A parabolic quantum dot with Rashba coupling in a magnetic field

An electron in the continuum plane has H = ½π² + 4.5r² + 2(σ_xπ_y − σ_yπ_x), with π = p + 1.25(−y, x) for a field B = 2.5, Pauli matrices σ and ħ = m = e = 1. Enclose E, the second level with J = L_z + σ_z/2 = 3/2.

Bounds, including intermediate ones, are rounded outwards (lower ones down, upper ones up). Relative gaps and percentages come from the printed numbers.

The Fock–Darwin frequencies are Ω = √(9 + 1.5625) = 3.25 and Ω ± B/2 = 4.5 and 2. With n₊ and n₋ circular quanta, L_z = n₊ − n₋ and the energy is 3.25 + 4.5n₊ + 2n₋. The coupling raises n₊ while turning ↑ to ↓, with the squared element (2·4.5)²(n₊ + 1)/3.25 = (324/13)(n₊ + 1), and raises n₋ while turning ↓ to ↑, with (64/13)(n₋ + 1). The sector is a chain with energies aᵢ and bonds bᵢ from i to i + 1:
i | n₊, n₋, spin | aᵢ | bᵢ²
0 | 1, 0, ↑ | 7.75 | 648/13
1 | 2, 0, ↓ | 12.25 | 64/13
2 | 2, 1, ↑ | 14.25 | 972/13
3 | 3, 1, ↓ | 18.75 | 128/13
4 | 3, 2, ↑ | 20.75 | 1296/13
5 | 4, 2, ↓ | 25.25 | 192/13
6 | 4, 3, ↑ | 27.25 | 1620/13
7 | 5, 3, ↓ | 31.75 | 256/13
8 | 5, 4, ↑ | 33.75 | 1944/13
9 | 6, 4, ↓ | 38.25 | 320/13
10 | 6, 5, ↑ | 40.25 | 2268/13
11 | 7, 5, ↓ | 44.75 | 384/13

Cutting the chain gives upper bounds. For lower bounds, Cauchy–Schwarz trades each bond b of the tail for shifts −w and −b²/w of its two sites. If the tail then stays above ε, there are at most as many levels below ε as negative pivots dᵢ = aᵢ − ε − bᵢ²/dᵢ₊₁.

Keep 5 sites, with w alternating between 5.9 and 1.1 from b₄ on. Site 5 becomes 25.25 − 1.1 − (1296/13)/5.9 ≥ 7.25, and site 6 becomes 27.25 − 5.9 − (192/13)/1.1 ≥ 7.92. Every two sites these rise by 2.3 and 2.0. At ε = 7.10:
  d₄ = 13.65 − 5.9 ≈ 7.75
  d₃ = 11.65 − (128/13)/7.75 ≈ 10.37953
  d₂ = 7.15 − (972/13)/10.37953 ≈ −0.05353
  d₁ = 5.15 + (64/13)/0.05353 ≈ 97.1
  d₀ = 0.65 − (648/13)/97.1 ≈ 0.14
With one negative pivot, E ≥ 7.10. The plain cut at ε = 7.32 has
  d₄ = 13.43
  d₃ = 11.43 − (128/13)/13.43 ≈ 10.696854
  d₂ = 6.93 − (972/13)/10.696854 ≈ −0.05983
  d₁ = 4.93 + (64/13)/0.05983 ≈ 87.2
  d₀ = 0.43 − (648/13)/87.2 ≈ −0.14
With two negative pivots, E ≤ 7.32.

Keep 10 sites, with w alternating between 0.87 and 4.8 from b₉ on. Site 10 becomes 40.25 − 4.8 − (320/13)/0.87 ≥ 7.1564544, and site 11 becomes 44.75 − 0.87 − (2268/13)/4.8 ≥ 7.5338461. Every two sites these rise by 0.84 and 1.3. At ε = 7.1129643:
  d₉ = 31.1370357 − 0.87 ≈ 30.267036
  d₈ = 26.6370357 − (1944/13)/30.267036 ≈ 21.696398
  d₇ = 24.6370357 − (256/13)/21.696398 ≈ 23.729405
  d₆ = 20.1370357 − (1620/13)/23.729405 ≈ 14.885518
  d₅ = 18.1370357 − (192/13)/14.885518 ≈ 17.1448478
  d₄ = 13.6370357 − (1296/13)/17.1448478 ≈ 7.8223263
  d₃ = 11.6370357 − (128/13)/7.8223263 ≈ 10.37831119
  d₂ = 7.1370357 − (972/13)/10.37831119 ≈ −0.067337863
  d₁ = 5.1370357 + (64/13)/0.067337863 ≈ 78.247121
  d₀ = 0.6370357 − (648/13)/78.247121 ≈ 0.00000071
With one negative pivot, E ≥ 7.1129643. The plain cut at ε = 7.1129660 has
  d₉ = 31.137034
  d₈ = 26.637034 − (1944/13)/31.137034 ≈ 21.8344423
  d₇ = 24.637034 − (256/13)/21.8344423 ≈ 23.73514205
  d₆ = 20.137034 − (1620/13)/23.73514205 ≈ 14.88678589
  d₅ = 18.137034 − (192/13)/14.88678589 ≈ 17.144930609
  d₄ = 13.637034 − (1296/13)/17.144930609 ≈ 7.822352683
  d₃ = 11.637034 − (128/13)/7.822352683 ≈ 10.378313734
  d₂ = 7.137034 − (972/13)/10.378313734 ≈ −0.067337797
  d₁ = 5.137034 + (64/13)/0.067337797 ≈ 78.247191
  d₀ = 0.637034 − (648/13)/78.247191 ≈ −0.00000042
With two negative pivots, E ≤ 7.1129660.

In exact arithmetic, with gaps relative to the oscillator energy 3.25:
sites | first w | lower | upper | relative gap | seconds
2 | 2.7 | 5 | 18 | 4.0 | 0.04
3 | 7.4 | 6.9 | 13.6 | 2.1 | 0.04
4 | 1.3 | 7.09 | 7.58 | 0.15 | 0.03
5 | 5.9 | 7.10 | 7.32 | 0.068 | 0.03
6 | 1 | 7.112 | 7.131 | 0.0058 | 0.04
8 | 0.94 | 7.11295 | 7.11322 | 8.3e-5 | 0.04
10 | 0.87 | 7.1129643 | 7.1129660 | 5.2e-7 | 0.04
12 | 0.85 | 7.1129643471 | 7.1129643535 | 2.0e-9 | 0.04

The eigenstate's weights on sites 0 to 9 are about 0.0577, 4.7e-4, 0.5099, 0.3540, 0.0570, 0.0193, 0.0013, 2.8e-4, 1.2e-5 and 1.9e-6 (uncertified). They give ⟨σ_z⟩ ≈ 0.252. Second-order perturbation theory from site 1 gives 12.25 + (648/13)/4.5 − (64/13)/2 ≈ 20.865, which is above the best upper bound by 423% of 3.25.

The lowest level at six values of J:
J | without the coupling | lower | upper
3/2 | 7.75 | 2.34268 | 2.34269
1/2 | 3.25 | −0.21691 | −0.21690
−1/2 | 3.25 | 0.42528 | 0.42529
−3/2 | 5.25 | 1.60799 | 1.60800
−5/2 | 7.25 | 2.95863 | 2.95864
−7/2 | 9.25 | 4.40196 | 4.40197
Of these, J = 1/2 is the lowest.